Building Bazley's bound for ¹A₁′, ³A₂″ and ³E′ in two electrons on six charges 2/3 (triangular prism, R = 2.5 bohr)

Two electrons move in the continuum around fixed point charges: a right triangular prism with every edge R has X(1), X(2) and X(3) at its base, and X(4), X(5) and X(6) above them in that order, where R = 2.5. In atomic units Ĥ = h₁ + h₂ + 1/r₁₂, with h = −∇²/2 − (2/3)/r_X(1) − (2/3)/r_X(2) − (2/3)/r_X(3) − (2/3)/r_X(4) − (2/3)/r_X(5) − (2/3)/r_X(6). Energies omit the Coulomb energy among the centres, 9·(4/9)/2.5 + 6·(4/9)/3.536 ≈ 2.354. The point group is D3h, with X(1) at (1.44, 0, −1.25) and the others placed by symmetry. In each of the sectors ¹A₁′ (totally symmetric), ³A₂″ (transforming like z) and ³E′ (transforming like x), the levels are E₀ ≤ E₁ ≤ …, with each multiplet counted once. Which configurations carry the lower bound on E₀?

Bounds are rounded outwards (lower ones down, upper ones up). Gaps and percentages come from the printed numbers.

The states of h below −0.36 are counted by the eigenvalues above 1 of its Birman–Schwinger kernel. Expanding that in 1710 Sturmians, with a bound on the rest, shows that eigenvalue number 30 is at most 0.956, so there are only 29: 6×a₁′ + 4×a₂″ + 6×e′ + 3×e″ + a₂′. Gaussian orbitals |i⟩ approximate those, and 2×a₁′ + e″ + e′ more, marked °, allow for correlation. Bounds on their residuals prove h ≥ Σ eᵢ|i⟩⟨i| − 0.36(1 − P), where P projects on all 35. These are the main ones used below, with their radius about the centre of charge and their e:

orbital | √⟨r²⟩ | e
1a₁′ | 1.90 | −1.6435
1a₂″ | 2.39 | −1.2863
1e′ | 2.46 | −1.2131
1e″ | 3.00 | −0.8864
2a₁′ | 3.7 | −0.8314
3a₁′ | 3.5 | −0.7706
2e′ | 3.5 | −0.7586
2a₂″ | 4.8 | −0.6432
3e′ | 4.9 | −0.6186
4a₁′ | 5.9 | −0.4947
7a₁′° | 4.9 | −0.2767

Without repulsion a configuration has its bare energy, the sum of its e. A state with an electron outside P is only known to lie above −1.6435 − 0.36 = −2.0035, a ceiling on every bound from these orbitals. Bazley's projection restores part of the repulsion: by Cauchy–Schwarz, 1/r₁₂ is at least the operator that is (Q r₁₂ Q)⁻¹ on a set Q of configurations and 0 elsewhere, so that replacement lowers every level. A bound is set either by an eigenvalue of the matrix inside Q or by something left outside. Q starts from the lowest configuration. Each later step adds the lowest one outside if that holds the bound down, and otherwise the one that gains most at that step. The first few give a certificate: with their bare energies D on a diagonal and a rounded matrix M ≥ Q r₁₂ Q, completing squares in D + M⁻¹ − x leaves as many negative ones as there are eigenvalues below x. That is done with the exact M⁻¹ and shown rounded, without terms under 0.0005, and rounding M and x can leave it a little below the table's row for the same configurations. The conclusions use each table's last row, and not these short certificates.

¹A₁′ has 8·9/2 (a₁′⊗a₁′) + 4·5/2 (a₂″⊗a₂″) + 7·8/2 (e′⊗e′) + 4·5/2 (e″⊗e″) + 1·2/2 (a₂′⊗a₂′) = 85 configurations. From above, 64 correlated Gaussians give −2.8374, which leaves 0.4496 to recover from bare (1a₁′)².

added to Q | its bare energy | bound set by | E₀ ≥ | recovered
(1a₁′)² | −1.6435 − 1.6435 = −3.2870 | Q's matrix | −2.8840 | 89.6%
1a₁′ 2a₁′ | −1.6435 − 0.8314 = −2.4749 | Q's matrix | −2.8731 | 92.1%
(1e′)² | −1.2131 − 1.2131 = −2.4262 | Q's matrix | −2.8646 | 94.0%
(1a₂″)² | −1.2863 − 1.2863 = −2.5726 | Q's matrix | −2.8594 | 95.1%
1e′ 3e′ | −1.2131 − 0.6186 = −1.8317 | Q's matrix | −2.8579 | 95.4%
1a₁′ 4a₁′ | −1.6435 − 0.4947 = −2.1382 | Q's matrix | −2.8565 | 95.8%
1a₁′ 7a₁′° | −1.6435 − 0.2767 = −1.9202 | Q's matrix | −2.8546 | 96.2%
all 85 |  | Q's matrix | −2.8473 | 97.8%

For the first three, with x = −2.867:

rows of M | rows of M⁻¹, to four decimals | diagonal of D + M⁻¹ − x
2.49  −0.64  −0.55 | 0.4346  0.0678  0.0703 | 0.0146
−0.64  3.75  0.34 | 0.0678  0.2799  −0.0189 | 0.6720
−0.55  0.34  3.07 | 0.0703  −0.0189  0.3404 | 0.7812

The quadratic form is about 0.781(v₃ + 0.090v₁ − 0.024v₂)² + 0.672(v₂ + 0.103v₁)² + 0.0010v₁². Outside Q nothing is below (1a₂″)² at −2.5726, so E₀ ≥ −2.867, against the table's −2.8646.

³A₂″ has 8·4 (a₁′⊗a₂″) + 7·4 (e′⊗e″) = 60 configurations. From above, 64 correlated Gaussians give −2.6039, which leaves 0.3259 to recover from bare 1a₁′ 1a₂″.

added to Q | its bare energy | bound set by | E₀ ≥ | recovered
1a₁′ 1a₂″ | −1.6435 − 1.2863 = −2.9298 | Q's matrix | −2.6273 | 92.8%
1a₂″ 2a₁′ | −1.2863 − 0.8314 = −2.1177 | Q's matrix | −2.6202 | 95.0%
1e′ 1e″ | −1.2131 − 0.8864 = −2.0995 | Q's matrix | −2.6173 | 95.9%
1a₁′ 2a₂″ | −1.6435 − 0.6432 = −2.2867 | Q's matrix | −2.6153 | 96.5%
1a₂″ 4a₁′ | −1.2863 − 0.4947 = −1.7810 | Q's matrix | −2.6143 | 96.8%
1a₂″ 7a₁′° | −1.2863 − 0.2767 = −1.5630 | Q's matrix | −2.6131 | 97.2%
1a₂″ 3a₁′ | −1.2863 − 0.7706 = −2.0569 | Q's matrix | −2.6124 | 97.4%
all 60 |  | Q's matrix | −2.6090 | 98.4%

For the first three, with x = −2.619:

rows of M | rows of M⁻¹, to four decimals | diagonal of D + M⁻¹ − x
3.31  −0.69  −0.44 | 0.3169  0.0496  0.0333 | 0.0061
−0.69  4.29  0.18 | 0.0496  0.2413  −0.0055 | 0.7426
−0.44  0.18  3.92 | 0.0333  −0.0055  0.2591 | 0.7786

The quadratic form is about 0.779(v₃ + 0.043v₁ − 0.007v₂)² + 0.743(v₂ + 0.067v₁)² + 0.0013v₁². Outside Q nothing is below 1a₁′ 2a₂″ at −2.2867, so E₀ ≥ −2.619, against the table's −2.6173.

³E′ has 8·7 (a₁′⊗e′) + 4·4 (a₂″⊗e″) + 7·6/2 (e′⊗e′) + 7·1 (e′⊗a₂′) + 4·3/2 (e″⊗e″) = 106 configurations. From above, 64 correlated Gaussians give −2.5271, which leaves 0.3295 to recover from bare 1a₁′ 1e′.

added to Q | its bare energy | bound set by | E₀ ≥ | recovered
1a₁′ 1e′ | −1.6435 − 1.2131 = −2.8566 | Q's matrix | −2.5510 | 92.7%
1e′ 2a₁′ | −1.2131 − 0.8314 = −2.0445 | Q's matrix | −2.5462 | 94.2%
1e′ 2e′ | −1.2131 − 0.7586 = −1.9717 | Q's matrix | −2.5438 | 94.9%
1a₁′ 3e′ | −1.6435 − 0.6186 = −2.2621 | Q's matrix | −2.5415 | 95.6%
1a₂″ 1e″ | −1.2863 − 0.8864 = −2.1727 | Q's matrix | −2.5395 | 96.2%
1e′ 3a₁′ | −1.2131 − 0.7706 = −1.9837 | Q's matrix | −2.5385 | 96.5%
1e′ 4a₁′ | −1.2131 − 0.4947 = −1.7078 | Q's matrix | −2.5376 | 96.8%
all 106 |  | Q's matrix | −2.5325 | 98.4%

For the first three, with x = −2.545:

rows of M | rows of M⁻¹, to four decimals | diagonal of D + M⁻¹ − x
3.28  −0.56  −0.40 | 0.3154  0.0405  0.0297 | 0.0038
−0.56  4.21  0.20 | 0.0405  0.2433  −0.0082 | 0.7438
−0.40  0.20  3.97 | 0.0297  −0.0082  0.2553 | 0.8286

The quadratic form is about 0.829(v₃ + 0.036v₁ − 0.010v₂)² + 0.744(v₂ + 0.055v₁)² + 0.0005v₁². Outside Q nothing is below 1a₁′ 2e′ at −2.4021, so E₀ ≥ −2.545, against the table's −2.5438.

Taking out of the full Q every configuration with an orbital of one symmetry lowers the bounds by:

orbitals | ¹A₁′ | ³A₂″ | ³E′
a₁′ | 0.4397 (to bare (1a₁′)²) | 0.3208 (to bare 1a₁′ 1a₂″) | 0.3241 (to bare 1a₁′ 1e′)
e′ | 0.0118 | 0.0039 | 0.3241 (to bare 1a₁′ 1e′)
a₂″ | 0.0068 | 0.3208 (to bare 1a₁′ 1a₂″) | 0.0027
e″ | 0.0013 | 0.0039 | 0.0027
a₂′ | under 0.0001 | unused | 0.0001

The full bounds took 27 s. In the vector that attains each (uncertified), the slack comes from the projected repulsion and from replacing h by e. Those two parts reach from the unrounded bound up to that vector's own true energy, and so need not add up to the gap to the Gaussians' upper bound. That gap is also given relative to the ionization energy (the ion's ground energy, from a separate trial function, less this level's upper bound: −1.643 + 2.837 = 1.194 for ¹A₁′, −1.643 + 2.603 = 0.960 for ³A₂″, −1.643 + 2.527 = 0.884 for ³E′).

sector | leading weights | true − projected repulsion | ⟨h₁ + h₂⟩ − bare | gap
¹A₁′ | (1a₁′)² 0.955, 1a₁′ 2a₁′ 0.016, (1a₂″)² 0.013 | 0.4168 − 0.4029 = 0.0139 | 0.0006 | 0.0099 (0.83%)
³A₂″ | 1a₁′ 1a₂″ 0.986, 1a₂″ 2a₁′ 0.0059, 1a₁′ 2a₂″ 0.0035 | 0.3159 − 0.3098 = 0.0061 | 0.0005 | 0.0051 (0.53%)
³E′ | 1a₁′ 1e′ 0.984, 1a₁′ 3e′ 0.0048, 1e′ 2a₁′ 0.0040 | 0.3187 − 0.3122 = 0.0065 | 0.0005 | 0.0054 (0.61%)